Rotational levels of ²⁰⁵Tl³²S up to J = 80

For the ²Σ⁺ state of ²⁰⁵Tl³²S, with electron spin ignored, let ρ = r/(2.39 Å) > 0 be the scaled bond length and z = 1 − 1/ρ. At rotational quantum number J, in cm⁻¹,

H_J = 0.1067(−d²/dρ² + J(J + 1)/ρ²) + V, V = 212200z² − 333000z³ + 228000z⁴ − 1435000z⁵ + 11000000z⁶.

The constant B = 0.1067 belongs to the reduced mass 27.658 u. V was fitted to CCSD(T)/def2-TZVPP energies from 2.18 to 2.78 Å (rms error 1 cm⁻¹ about its unrounded minimum) and made to keep a single well outside that range; the rounded numbers define H_J.

Bound the lowest eigenvalue E(J) for J ≤ 80, and the rotational constant B₀ = 0.1067⟨1/ρ²⟩ of the J = 0 state. All claims are about this model, not about experiment.

Bounds, including the coefficients of linear ones, the range of B₀'s percentage change and any figure marked "at least", are rounded outwards (lower ones down, upper ones up). Gaps and percentages come from the printed numbers.

By Sturm's theorem V ≥ 160780(z − 0.00027)² − 0.05 for all z < 1. The right side is Kratzer's potential, 160780/ρ² − 321473.2/ρ + 160693.1. Its 1/ρ² term joins the centrifugal one, leaving a Coulomb problem at any J. With g = 160780/0.1067 = 1506841.61 and n = ½ + √(g + (J + ½)²),

E(J) ≥ 160780·0.99973²·(1 − g/n²) − 0.05.

At J = 0, n = 1228.034872 and E ≥ 130.8; at J = 80, n = 1230.671477 and E ≥ 818.0. The curve 160000z², also under V and with its own g = 1499531.40, gives a lower bound β on the next level when n is raised by 1.

Trial functions ρ^p exp(−bρ) have rational moments. For J = 0 take p = 1412.2 and b = 1410, so that (2824.4 − k)⟨zᵏ⁺¹⟩ = (4.4 − 2k)⟨zᵏ⟩ + k⟨zᵏ⁻¹⟩ and ⟨z⟩ = 0.00156, ⟨z²⟩ = 0.00035551, ⟨z³⟩ = 1.15×10⁻⁶, ⟨z⁴⟩ = 3.77×10⁻⁷, ⟨z⁵⟩ = 1.16×10⁻⁹ and ⟨z⁶⟩ = 6.67×10⁻¹⁰. The kinetic energy is 0.1067·1410²/2823.4 = 75.133 and ⟨V⟩ = 75.439 − 0.384 + 0.086 − 0.002 + 0.007. The sum ε, rounded up below, is an upper bound, and with the variance σ² Temple's lower bound is ε − σ²/(β − ε).

J | Kratzer's bound | p | b | ε | σ² | β | Temple's bound
0 | 130.8 | 1412.2 | 1410 | 150.28 | 30.6 | 391.2 | 150.15
20 | 175.5 | 1409.5 | 1407 | 194.97 | 30.8 | 435.9 | 194.83
40 | 305.2 | 1408.35 | 1405 | 324.65 | 30.6 | 565.4 | 324.51
60 | 519.6 | 1404.8 | 1400 | 539.02 | 30.5 | 779.4 | 538.88
80 | 818.0 | 1401.8 | 1395 | 837.55 | 30.1 | 1077.2 | 837.41

At J = 80 the gap between the bounds, relative to the rotational energy 687.3, is 2.8% with Kratzer's curve (200 ms) and 0.020% with Temple's (60 ms, given β). Mixing in the powers ρ^(p−2) to ρ^(p+2) gives [837.508749, 837.508831], or 1.2×10⁻⁵% (5 ms, given β, p and b), and with ρ^(p−4) to ρ^(p+4) the gap is 1.5×10⁻⁷% (7 ms). Those nine functions give 150.245027 ≤ E(0) ≤ 150.245028, 194.926679 ≤ E(20) ≤ 194.926681, 324.608874 ≤ E(40) ≤ 324.608875, 538.976986 ≤ E(60) ≤ 538.976987 and 837.508819 ≤ E(80) ≤ 837.508820.

H_J is linear in λ = J(J + 1), so E is a minimum of linear functions and concave in λ. It lies above the chord from λ = 0 to 6480, and below the line given by the J = 0 trial function, whose ⟨1/ρ²⟩ is 2820²/(2824.4·2823.4). For all 81 values of J at once,

150.245 + 0.106059λ ≤ E(J) ≤ 150.28 + 0.106406λ.

At J = 40 (λ = 1640) this reads 324.18176 ≤ E ≤ 324.78584. The chord loses 0.43 there, against 19 for Kratzer's curve.

B₀ is the slope at λ = 0, so it lies between the slopes of the chords on either side. The operator is just as well defined for the unphysical λ = ±¼. Thirteen functions give E ≥ 150.2184258377 at λ = −¼, E ≤ 150.2450276945 at 0 and E ≥ 150.2716295445 at ¼, so 0.106407400 ≤ B₀ ≤ 0.106407428. Zero-point motion thus changes the rotational constant of ²⁰⁵Tl³²S by −0.2743% to −0.2742%. Dunham's first-order estimate, with ω = 2√(0.1067·212200) and a₁ = −333000/212200 − 2, is B + 3B²(1 + a₁)/ω = 0.106408408, too high by at least 9.7×10⁻⁷.

Concavity also makes the rigid rotor E(0) + B₀λ an upper bound. Its certified excess, beside the usual centrifugal estimate (0.1067²/212200)λ², is:

J | excess | estimate
20 | [0.009454, 0.009469] | 0.0094642
40 | [0.144288, 0.144336] | 0.1443016
60 | [0.71912, 0.71923] | 0.718697
80 | [2.25615, 2.25635] | 2.25286

At J = 80 the estimate is too low by at least 0.0032.

Gaps and ratios use the printed bounds unless stated. Intermediate decimals and uncertified values are each rounded from full precision.